Which solvable potential comes closest to the Buckingham polarization potential?

In the continuum in three dimensions, H = −∇² + V(r) (ħ = 1, mass ½), with V(r) = −80/(1 + r²)². With n radial nodes, bound the levels (n = 0, ℓ = 0), (n = 0, ℓ = 1), (n = 1, ℓ = 0) and (n = 0, ℓ = 2) by pointwise comparison with solvable potentials. Errors, in brackets, are relative to the binding energy.

Bounds are rounded outwards (lower ones down, upper ones up). Errors and the gap come from the printed numbers.

Let U be V plus the centrifugal term. If U − W ≥ c everywhere, min–max puts each level above c plus W's level, and U − W ≤ c puts it below. Each c is proved in interval arithmetic, for rounded parameters. Only some of the forms tried are listed. On each side the last is the best, leaving aside any that barely improves on a simpler one. Errors are measured from the middle of the node count's interval.

For n = 0, ℓ = 0, U = −80/(1 + r²)², and a validated node count gives −47.4355 < E < −47.4354.
- The Coulomb form, W = s(s − 1)/r² − b/r, has the level −b²/(2n + 2s)². With s = 1 and b = 6.66: W = −6.66/r and U − W ≥ −45.14, tightest at r ≈ 0.30. Adding −(6.66/2)² ≈ −11.09 gives E ≥ −56.3 (19%).
- The Pöschl–Teller form, W = α²s(s − 1)/sinh²(αr) − α²b(b + 1) sech²(αr), has the level −α²(b − s − 2n)² if b > s + 2n. With α = 1.5, s = 1 and b = 5.16: W = −71.5176 sech²(1.5r) and U − W ≥ −8.5628, tightest at r ≈ 0.40. Adding −(1.5·4.16)² ≈ −38.9376 gives E ≥ −47.501 (0.14%).
- From below, the search found no gain from moving s away from 1 in the Coulomb form.
- The oscillator form, W = s(s − 1)/r² + b²r², has the level b(4n + 2s + 1). With s = 1 and b = 10.3: W = 106.09r² and U − W ≤ −76.4, tightest at r ≈ 0.38. Adding 10.3·3 ≈ 30.90 gives E ≤ −45.5 (4.1%).
- Pöschl–Teller, with α = 1.4, s = 1 and b = 5.91: W = −80.042676 sech²(1.4r) and U − W ≤ 0.123, tightest at r ≈ 0.24. Adding −(1.4·4.91)² ≈ −47.252 gives E ≤ −47.12 (0.67%).
- From above, the search found no gain from moving s away from 1 in the oscillator form.
The gap is 0.80%. This is how far the two best curves lie from U:
r | 0.097 | 0.2 | 0.35 | 0.54 | 0.77
probability inside r | 2% | 15% | 49% | 85% | 98%
Pöschl–Teller, below | 0.072 | 0.047 | 0.004 | 0.060 | 0.533
Pöschl–Teller, above | 0.054 | 0.006 | 0.086 | 0.689 | 1.875

For n = 0, ℓ = 1, U = −80/(1 + r²)² + 2/r², and a validated node count gives −29.499 < E < −29.498.
- Coulomb, with s = 2 and b = 17.4: W = 2/r² − 17.4/r and U − W ≥ −16.68, tightest at r ≈ 0.46. Adding −(17.4/4)² ≈ −18.923 gives E ≥ −35.7 (21%).
- Pöschl–Teller, with α = 1.5, s = 2 and b = 5.17: W = 4.5/sinh²(1.5r) − 71.772525 sech²(1.5r) and U − W ≥ −7.041, tightest at r ≈ 0.53. Adding −(1.5·3.17)² ≈ −22.610 gives E ≥ −29.66 (0.55%).
- Kratzer, with s = 3.79 and b = 56.3: W = 10.5741/r² − 56.3/r and U − W ≤ 27.75, tightest at r ≈ 0.39 and 1.0. Adding −(56.3/7.58)² ≈ −55.17 gives E ≤ −27.4 (7.1%).
- Pöschl–Teller, with α = 1.4, s = 2.01 and b = 5.86: W = 3.978996/sinh²(1.4r) − 78.791216 sech²(1.4r) and U − W ≤ 0.073, tightest at r ≈ 0.38 and 8.8. Adding −(1.4·3.85)² ≈ −29.052 gives E ≤ −28.97 (1.8%).

For n = 1, ℓ = 0, U = −80/(1 + r²)², and a validated node count gives −18.166 < E < −18.165.
- Pöschl–Teller, with α = 1.4, s = 0.99 and b = 5.74: W = −0.019404/sinh²(1.4r) − 75.827696 sech²(1.4r) and U − W ≥ −3.635, tightest at r ≈ 1.1. Adding −(1.4·2.75)² ≈ −14.823 gives E ≥ −18.46 (1.6%).
- Kratzer, with s = 2.98 and b = 46.1: W = 5.9004/r² − 46.1/r and U − W ≤ 20.93, tightest at r ≈ 0.30 and 1.3. Adding −(46.1/7.96)² ≈ −33.54 gives E ≤ −12.6 (31%).
- Pöschl–Teller, with α = 1.3, s = 1 and b = 6.19: W = −75.215309 sech²(1.3r) and U − W ≤ 0.07, tightest at r ≈ 0.70 and ∞. Adding −(1.3·3.19)² ≈ −17.20 gives E ≤ −17.1 (5.9%).

For n = 0, ℓ = 2, U = −80/(1 + r²)² + 6/r², and a validated node count gives −14.8161 < E < −14.8160.
- Pöschl–Teller, with α = 1.4, s = 2.94 and b = 5.52: W = 11.179056/sinh²(1.4r) − 70.541184 sech²(1.4r) and U − W ≥ −1.8524, tightest at r ≈ 0.49. Adding −(1.4·2.58)² ≈ −13.0465 gives E ≥ −14.899 (0.56%).
- Oscillator, with s = 3 and b = 6.76: W = 6/r² + 45.6976r² and U − W ≤ −58.38, tightest at r ≈ 0.72. Adding 6.76·7 ≈ 47.32 gives E ≤ −11.0 (26%).
- Pöschl–Teller, with α = 1.4, s = 3.02 and b = 5.74: W = 11.956784/sinh²(1.4r) − 75.827696 sech²(1.4r) and U − W ≤ 0.164, tightest at r ≈ 0.53 and 4.8. Adding −(1.4·2.72)² ≈ −14.501 gives E ≤ −14.33 (3.3%).
- Kratzer, with s = 4.54 and b = 61.4: W = 16.0716/r² − 61.4/r and U − W ≤ 31.386, tightest at r ≈ 0.46 and 0.93. Adding −(61.4/9.08)² ≈ −45.726 gives E ≤ −14.34 (3.2%).

By these comparisons, the step from (n = 0, ℓ = 1) up to (n = 1, ℓ = 0) is between 10.5 and 12.6, which proves their order.